Bazley against Temple for masses 3, 1 and 20 and charges −1/2, −1 and 3

In the 3D continuum (ħ = 1), three particles with masses 3, 1 and 20 and charges −1/2, −1 and 3 have
H = p₁²/6 + p₂²/2 + p₃²/40 + 1/(2r₁₂) − 3/(2r₁₃) − 3/r₂₃.
E is the bottom of the spectrum at zero total momentum.

Final and intermediate bounds are rounded outwards (lower ones down, upper ones up), with the masses around a fixed centre rounded up. Gaps come from the printed bounds.

1. Bazley's projection. Since p₃² = (p₁ + p₂)² = p₁²/3 − p₂²/2 + (3/2)((2/3)p₁ + p₂)², the kinetic energy is at least that of masses 20/7 and 1.03 around a fixed centre. Without 1/(2r₁₂) the ground state is exp(−30r₁₃/7 − 3.09r₂₃), at −45/14 − 4.635 = −10989/1400, and the next level is 135/56 higher. That alone gives E ≥ −7.850. The bare ground state has ⟨r₁₂⟩ = 3/(60/7) + 3/6.18 − (3·(30/7)² + 7·(30/7)·3.09 + 3·3.09²)/(2·(5163/700)³) ≤ 0.6156, so by Cauchy–Schwarz 1/(2r₁₂) is at least (1/2)/0.6156 times its projector. That lifts this one state and leaves the next level where it is.
E ≥ −10989/1400 + min((1/2)/0.6156, 135/56) ≥ −7.038. It also shows that H's second level is at least −5.439.

2. Unscreened exponents. For ψ = exp(−3.91r₁₃ − 2.86r₂₃),
Hψ/ψ = −8669411/1200000 − 7/(6000r₁₃) + 0.003/r₂₃ + 1/(2r₁₂) − 0.55913·cos θ, with θ the angle at 3.
1/r₁₃ has mean and standard deviation 3.91, and 1/r₂₃ has 2.86; cos θ has mean 0 and variance 1/3. These are independent. Particle 2's cloud has the potential 1/r − (2.86 + 1/r)e^(−5.72r), and ⟨1/r₁₂²⟩ = ∫k dk/((1 + k²/61.1524)(1 + k²/32.7184))².
⟨1/r₁₂⟩ = 3.91·2.86·(3.91² + 3·3.91·2.86 + 2.86²)/6.77³ ≈ 2.05480
⟨1/r₁₂²⟩ = 2·11.1826²·23.4677/7.1085² − 8·11.1826⁴·ln(3.91/2.86)/7.1085³ ≈ 7.24061, so Var(1/r₁₂) ≈ 3.0184
⟨1/(r₁₂r₁₃)⟩ = 3.91²·2.86·9.63/6.77² ≈ 9.18689, so their covariance is about 1.1526
⟨1/(r₁₂r₂₃)⟩ = 2.86²·3.91·10.68/6.77² ≈ 7.45251, so their covariance is about 1.5758
⟨cos θ/r₁₂⟩ = 11.1826²/6.77³ ≈ 0.40301
H's mean is −8669411/1200000 − (7/6000)·3.91 + 0.003·2.86 + (1/2)·2.05480, between −6.194 and −6.193, so E ≤ −6.193. Its variance, about ((7/6000)·3.91)² + (0.003·2.86)² + 0.55913²/3 + (1/4)·3.0184 − (7/6000)·1.1526 + 0.003·1.5758 − 0.55913·0.40301, is at most 0.6370.
Temple's inequality, mean − variance/(second level − mean), gives E ≥ −6.194 − 0.6370/(6.193 − 5.439) ≥ −7.039.

3. Screened exponents. For ψ = exp(−3.6r₁₃ − 2.7r₂₃),
Hψ/ψ = −6.31125 − 0.12/r₁₃ − 0.165/r₂₃ + 1/(2r₁₂) − 0.486·cos θ.
1/r₁₃ has mean and standard deviation 3.6, and 1/r₂₃ has 2.7.
⟨1/r₁₂⟩ = 3.6·2.7·(3.6² + 3·3.6·2.7 + 2.7²)/6.3³ ≈ 1.92070
⟨1/r₁₂²⟩ = 2·9.72²·20.25/5.67² − 8·9.72⁴·ln(3.6/2.7)/5.67³ ≈ 6.32177, so Var(1/r₁₂) ≈ 2.6327
⟨1/(r₁₂r₁₃)⟩ = 3.6²·2.7·9/6.3² ≈ 7.93469, so their covariance is about 1.0202
⟨1/(r₁₂r₂₃)⟩ = 2.7²·3.6·9.9/6.3² ≈ 6.54612, so their covariance is about 1.3602
⟨cos θ/r₁₂⟩ = 9.72²/6.3³ ≈ 0.37784
H's mean is −6.31125 − 0.12·3.6 − 0.165·2.7 + (1/2)·1.92070, between −6.229 and −6.228, so E ≤ −6.228. Its variance, about (0.12·3.6)² + (0.165·2.7)² + 0.486²/3 + (1/4)·2.6327 − 0.12·1.0202 − 0.165·1.3602 − 0.486·0.37784, is at most 0.5916.
Temple's inequality gives E ≥ −6.229 − 0.5916/(6.228 − 5.439) ≥ −6.979.

4. Retuned exponents, aimed at Temple's bound. For ψ = exp(−3.8r₁₃ − 2.75r₂₃),
Hψ/ψ = −323423/48000 − 13/(300r₁₃) − 0.1125/r₂₃ + 1/(2r₁₂) − 0.5225·cos θ.
1/r₁₃ has mean and standard deviation 3.8, and 1/r₂₃ has 2.75.
⟨1/r₁₂⟩ = 3.8·2.75·(3.8² + 3·3.8·2.75 + 2.75²)/6.55³ ≈ 1.984025
⟨1/r₁₂²⟩ = 2·10.45²·22.0025/6.8775² − 8·10.45⁴·ln(3.8/2.75)/6.8775³ ≈ 6.752624, so Var(1/r₁₂) ≈ 2.8163
⟨1/(r₁₂r₁₃)⟩ = 3.8²·2.75·9.3/6.55² ≈ 8.607960, so their covariance is about 1.0687
⟨1/(r₁₂r₂₃)⟩ = 2.75²·3.8·10.35/6.55² ≈ 6.932769, so their covariance is about 1.4767
⟨cos θ/r₁₂⟩ = 10.45²/6.55³ ≈ 0.38861
H's mean is −323423/48000 − (13/300)·3.8 − 0.1125·2.75 + (1/2)·1.984025, between −6.221 and −6.220, so E ≤ −6.220. Its variance, about ((13/300)·3.8)² + (0.1125·2.75)² + 0.5225²/3 + (1/4)·2.8163 − (13/300)·1.0687 − 0.1125·1.4767 − 0.5225·0.38861, is at most 0.5025.
Temple's inequality gives E ≥ −6.221 − 0.5025/(6.220 − 5.439) ≥ −6.865.

Result: −6.865 ≤ E ≤ −6.228. Relative to the trial state's total binding, 6.228, the gaps are 26.0% (no repulsion), 13.0% (Bazley), 13.0% (Temple, unscreened exponents), 12.1% (Temple, screened exponents) and 10.2% (Temple, retuned exponents). A large basis gives −6.244 (uncertified), 0.621 above the lower bound and 0.016 below the upper. By Eckart's inequality, the ground state's weight in exp(−3.6r₁₃ − 2.7r₂₃) is at least (6.228 − 5.439)/(6.865 − 5.439) ≥ 0.55.

Second case. Three particles with masses 3, 1 and 20 and charges −3/4, −1 and 3 have
H = p₁²/6 + p₂²/2 + p₃²/40 + 3/(4r₁₂) − 9/(4r₁₃) − 3/r₂₃.

1. Bazley's projection. Since p₃² = (p₁ + p₂)² = p₁²/2 − p₂² + 2((1/2)p₁ + p₂)², the kinetic energy is at least that of masses 2.80 and 1.06 around a fixed centre. Without 3/(4r₁₂) the ground state is exp(−6.3r₁₃ − 3.18r₂₃), at −7.0875 − 4.77 = −11.8575, and the next level is 3.5775 higher. That alone gives E ≥ −11.858. The bare ground state has ⟨r₁₂⟩ = 3/12.6 + 3/6.36 − (3·6.3² + 7·6.3·3.18 + 3·3.18²)/(2·9.48³) ≤ 0.5399, so by Cauchy–Schwarz 3/(4r₁₂) is at least (3/4)/0.5399 times its projector.
E ≥ −11.8575 + min((3/4)/0.5399, 3.5775) ≥ −10.469. It also shows that H's second level is at least −8.28.

2. Unscreened exponents. For ψ = exp(−5.87r₁₃ − 2.86r₂₃),
Hψ/ψ = −2615647/240000 + 1/(6000r₁₃) + 0.003/r₂₃ + 3/(4r₁₂) − 0.83941·cos θ, with θ the angle at 3.
1/r₁₃ has mean and standard deviation 5.87, and 1/r₂₃ has 2.86; cos θ has mean 0 and variance 1/3. These are independent. Particle 2's cloud has the potential 1/r − (2.86 + 1/r)e^(−5.72r), and ⟨1/r₁₂²⟩ = ∫k dk/((1 + k²/137.8276)(1 + k²/32.7184))².
⟨1/r₁₂⟩ = 5.87·2.86·(5.87² + 3·5.87·2.86 + 2.86²)/8.73³ ≈ 2.34666
⟨1/r₁₂²⟩ = 2·16.7882²·42.6365/26.2773² − 8·16.7882⁴·ln(5.87/2.86)/26.2773³ ≈ 9.62301, so Var(1/r₁₂) ≈ 4.1162
⟨1/(r₁₂r₁₃)⟩ = 5.87²·2.86·11.59/8.73² ≈ 14.9864, so their covariance is about 1.2115
⟨1/(r₁₂r₂₃)⟩ = 2.86²·5.87·14.6/8.73² ≈ 9.19802, so their covariance is about 2.4866
⟨cos θ/r₁₂⟩ = 16.7882²/8.73³ ≈ 0.42361
H's mean is −2615647/240000 + (1/6000)·5.87 + 0.003·2.86 + (3/4)·2.34666, between −9.129 and −9.128, so E ≤ −9.128. Its variance, about ((1/6000)·5.87)² + (0.003·2.86)² + 0.83941²/3 + (9/16)·4.1162 + 0.00025·1.2115 + 0.0045·2.4866 − 1.259115·0.42361, is at most 2.029.
Temple's inequality, mean − variance/(second level − mean), gives E ≥ −9.129 − 2.029/(9.128 − 8.28) ≥ −11.522.

3. Screened exponents. For ψ = exp(−5.7r₁₃ − 2.4r₂₃),
Hψ/ψ = −9.25125 − 0.065/r₁₃ − 0.48/r₂₃ + 3/(4r₁₂) − 0.684·cos θ.
1/r₁₃ has mean and standard deviation 5.7, and 1/r₂₃ has 2.4.
⟨1/r₁₂⟩ = 5.7·2.4·(5.7² + 3·5.7·2.4 + 2.4²)/8.1³ ≈ 2.041030
⟨1/r₁₂²⟩ = 2·13.68²·38.25/26.73² − 8·13.68⁴·ln(5.7/2.4)/26.73³ ≈ 7.347411, so Var(1/r₁₂) ≈ 3.1816
⟨1/(r₁₂r₁₃)⟩ = 5.7²·2.4·10.5/8.1² ≈ 12.47901, so their covariance is about 0.84514
⟨1/(r₁₂r₂₃)⟩ = 2.4²·5.7·13.8/8.1² ≈ 6.905679, so their covariance is about 2.0072
⟨cos θ/r₁₂⟩ = 13.68²/8.1³ ≈ 0.35214
H's mean is −9.25125 − 0.065·5.7 − 0.48·2.4 + (3/4)·2.041030, between −9.243 and −9.242, so E ≤ −9.242. Its variance, about (0.065·5.7)² + (0.48·2.4)² + 0.684²/3 + (9/16)·3.1816 − 0.0975·0.84514 − 0.72·2.0072 − 1.026·0.35214, is at most 1.522.
Temple's inequality gives E ≥ −9.243 − 1.522/(9.242 − 8.28) ≥ −10.826.

4. Retuned exponents, aimed at Temple's bound. For ψ = exp(−5.8r₁₃ − 2.55r₂₃),
Hψ/ψ = −473351/48000 − 2/(75r₁₃) − 0.3225/r₂₃ + 3/(4r₁₂) − 0.7395·cos θ.
1/r₁₃ has mean and standard deviation 5.8, and 1/r₂₃ has 2.55.
⟨1/r₁₂⟩ = 5.8·2.55·(5.8² + 3·5.8·2.55 + 2.55²)/8.35³ ≈ 2.1469884
⟨1/r₁₂²⟩ = 2·14.79²·40.1425/27.1375² − 8·14.79⁴·ln(5.8/2.55)/27.1375³ ≈ 8.1070040, so Var(1/r₁₂) ≈ 3.4974
⟨1/(r₁₂r₁₃)⟩ = 5.8²·2.55·10.9/8.35² ≈ 13.410646, so their covariance is about 0.95811
⟨1/(r₁₂r₂₃)⟩ = 2.55²·5.8·14.15/8.35² ≈ 7.6540597, so their covariance is about 2.1792
⟨cos θ/r₁₂⟩ = 14.79²/8.35³ ≈ 0.37573
H's mean is −473351/48000 − (2/75)·5.8 − 0.3225·2.55 + (3/4)·2.1469884, between −9.229 and −9.228, so E ≤ −9.228. Its variance, about ((2/75)·5.8)² + (0.3225·2.55)² + 0.7395²/3 + (9/16)·3.4974 − 0.04·0.95811 − 0.48375·2.1792 − 1.10925·0.37573, is at most 1.341.
Temple's inequality gives E ≥ −9.229 − 1.341/(9.228 − 8.28) ≥ −10.644.

Result: −10.469 ≤ E ≤ −9.242. Relative to the trial state's total binding, 9.242, the gaps are 28.3% (no repulsion), 13.3% (Bazley), 24.7% (Temple, unscreened exponents), 17.1% (Temple, screened exponents) and 15.2% (Temple, retuned exponents). A large basis gives −9.264 (uncertified). By Eckart's inequality, the ground state's weight in exp(−5.7r₁₃ − 2.4r₂₃) is at least (9.242 − 8.28)/(10.469 − 8.28) ≥ 0.43.